Two atoms in a one-dimensional trap with a point barrier

Atoms A and B of masses 4 and 1 move on a continuous line, each in a harmonic trap with ħ = ω = 1, at whose centre sits a fixed point barrier C. Pairs repel by gδ(x − x′), with g(AB) = 0.5, g(AC) = 2 and g(BC) = 5. E is the lowest level of even parity.

Bounds are rounded outwards (lower ones down, upper ones up). Gaps come from the printed numbers.

In mass-scaled coordinates this is a plane oscillator, where a pair of reduced mass μ makes a δ line of strength γ = g√μ: 0.5√(4/5) = 0.44721 for AB, 2√4 = 4.0000 for AC and 5√1 = 5.0000 for BC. Each ordering fills a wedge of angle φ, with cos²φ = (4/5) × 4/4² = 1/5 (63.435°) for BAC, cos²φ = (4/5) × 1/1² = 4/5 (26.565°) for ABC and φ = 90° for ACB. Free levels are 1, 3, 3, 3, 5, 5, 5, 5, …, and hard cores on all three pairs give 1 + 180°/90.000° in ACB, so 1 ≤ E ≤ 3.

In the free state with (0, 0) quanta along and across AB, √π V = 0.44721 + 4.0000 + 5.0000 ≈ 9.447, so first order estimates 1 + 9.447/√π = 6.330, beyond even the hard-core value.

Weinstein weakens each line by letting it act on only n Hermite modes. With G their free resolvent, each negative eigenvalue of 1/γ + G(ε) is a level lifted above ε. Take ε = 2.28 and the mode exp(−x²/2), which leaves 1.78 for the motion across. On one line G = Γ(−0.64)/2Γ(−0.14) = 0.2452. Between lines √π G = Σⱼ C(2j, j) 4⁻ʲ cos²ʲφ/(2j + 1 − ε):
AB and AC: −1/1.28 + (1/10)/0.72 + (3/200)/2.72 + (1/400)/4.72 + (7/16000)/6.72 + …, so the whole series gives G = −0.3590
AB and BC: −1/1.28 + (2/5)/0.72 + (6/25)/2.72 + (4/25)/4.72 + (14/125)/6.72 + …, so G = −0.0347
AC and BC: −1/1.28, so G = −0.4408.
On AB, AC and BC, 1/γ + G = [[2.2361 + 0.2452, −0.3590, −0.0347], [−0.3590, 0.2500 + 0.2452, −0.4408], [−0.0347, −0.4408, 0.2000 + 0.2452]], with eigenvalues −0.0018, 0.878 and 2.55. Of one free level under 2.28, none can stay, so E ≥ 2.28. At 2.33, [[2.529, −0.336, 0.007], [−0.336, 0.543, −0.424], [0.007, −0.424, 0.493]] lifts zero of one, too few.

Rayleigh–Ritz with polynomials in each wedge's polar coordinates gives upper bounds. Gaps are relative to the shift from 1, about 1.64.
n | trial functions | lower | upper | gap | time
1 | 7 | 2.28 | 2.78 | 30% | 0.13 s
2 | 19 | 2.601 | 2.643 | 2.6% | 0.16 s
4 | 61 | 2.6330 | 2.6394 | 0.39% | 0.20 s
8 | 127 | 2.6378 | 2.6394 | 0.098% | 0.35 s
16 | 271 | 2.63893 | 2.63936 | 0.026% | 0.77 s
32 | 433 | 2.63922 | 2.63936 | 0.0085% | 2.4 s
So 2.63922 ≤ E ≤ 2.63936. Eight modes give 2.547 without AB (whose trial ⟨V⟩ is 0.057), 1.866 without AC (whose trial ⟨V⟩ is 0.205) and 1.930 without BC (whose trial ⟨V⟩ is 0.149).

The same methods enclose the other low levels of this symmetry.
level | free | bounds (lower at n = 8) | all cores hard
second | 3 | [3.119893, 3.119950] | 1 + 180°/63.435° ≈ 3.838 in BAC
third | 3 | [4.5252, 4.5282] | 3 + 180°/90.000° ≈ 5.000 in ACB
fourth | 3 | [4.5422, 4.5442] | 1 + 360°/90.000° ≈ 5.000 in ACB
fifth | 5 | [5.089931, 5.089995] | 3 + 180°/63.435° ≈ 5.838 in BAC
sixth | 5 | [5.162176, 5.162228] | 1 + 360°/63.435° ≈ 6.675 in BAC

Scaling all couplings:
g(AB), g(AC), g(BC) | lower at n = 16 | upper
0.05, 0.2, 0.5 | 1.447882 | 1.447914
0.25, 1, 2.5 | 2.29146 | 2.29185
1, 4, 10 | 2.84638 | 2.84669
5, 20, 50 | 2.97421 | 2.97438